Delsarte–Yudin bounds for 62 particles on the sphere S² with the flat-topped repulsion exp(−(r/1.5)⁸)

N = 62 classical particles lie on the unit sphere in ℝ³, and r is the chord between two. The energy E sums exp(−(r/1.5)⁸) over all 1891 pairs, and E₀ is its minimum. Particles may coincide.

Bounds are rounded outwards (lower ones down, upper ones up). Gaps and the slack on the trial come from the printed bounds.

Write exp(−(r/1.5)⁸) as f(t), with t = x·y = 1 − r²/2. The zonal polynomials of S² are P₁ = t, P₂ = (3t² − 1)/2, P₃ = (5t³ − 3t)/2, P₄ = (35t⁴ − 30t² + 3)/8, P₅ = (63t⁵ − 70t³ + 15t)/8, … By the addition theorem, each structure factor S_k = 1 + (1/31) Σ_pairs P_k(t) is a sum of squares. For h = Σ c_k P_k,
E = 1922 c₀ − 31 h(1) + Σ_pairs (f − h) + 31 Σ_(k≥1) c_k S_k,
so E₀ ≥ 1922 c₀ − 31 h(1) if h ≤ f and c₁, c₂, … ≥ 0. Numerically f = 0.510 + 0.688 P₁ − 0.0211 P₂ − 0.262 P₃ + 0.0204 P₄ + 0.0960 P₅ − 0.0145 P₆ + … The negative P₂ term rules out h = f.

Linear programs find h, and interval arithmetic proves h ≤ f. The dual optimum (uncertified) gives a particle w partners at each contact point t, and its first negative S_k shows the least degree worth trying next.
degree | t (w) with w ≥ 0.01 | f(t) | lower bound | next S_k ≤ −0.002 (k ≤ 30) | seconds
1 | −0.391 (44.6), 1 (16.4) | 0.097, 1 | 642.73 | – | 0.04

The best of 300 descents puts the particles on 4 sites, to within r = 0.02: 2 sites holding 16 and 2 sites holding 15. Pairs of sites lie at t = −0.346 (×1), −0.333 (×4), −0.321 (×1). Its S_k start 0.011, 0.036, 34, 16, 0.042, 25. Its verified energy gives 642.73 ≤ E₀ ≤ 650.18. Random positions average 964.1, so the correlation energy (the amount that the upper bound saves) is 313.9. Relative to the correlation energy, the gap is 2.4% at degree 1.

A short certificate is exactly
h = 0.3503 + 0.649 P₁,
with h ≤ f proved on 9 subintervals. It has h(1) = 0.9993 against f(1) = 1, so E₀ ≥ 642.29. Its slack on the trial is 7.89. From unrounded values, S₁ supplies 2.8% of that. The table shares out the rest, assigning the trial's pairs to the nearest local minimum of f − h.
t | P₁ | f | h | pairs | share of slack
−0.391 | −0.391 | 0.0966 | 0.0965 | 1441 | 93.2%
1 | 1 | 1.0000 | 0.9993 | 450 | 4.0%

The same h gives E₀ ≥ 0.17515N² − 0.49965N for every N.
N | lower | trial's sites × occupancy | upper
60 | 600.56 | 4×15 | 607.69
61 | 621.25 | 1×16 + 3×15 | 628.83
62 | 642.29 | 2×16 + 2×15 | 650.18
63 | 663.69 | 3×16 + 1×15 | 671.76
64 | 685.43 | 4×16 | 693.55

Must particles come close? If all pairs have r ≥ r₀, h ≤ f is only needed there, and degree 30 gives E ≥ 642.79 for r₀ = 0.02, E ≥ 643.14 for r₀ = 0.05 and E ≥ 654.66 for r₀ = 0.1. The last exceeds the upper bound, so every ground state has a pair with r < 0.1.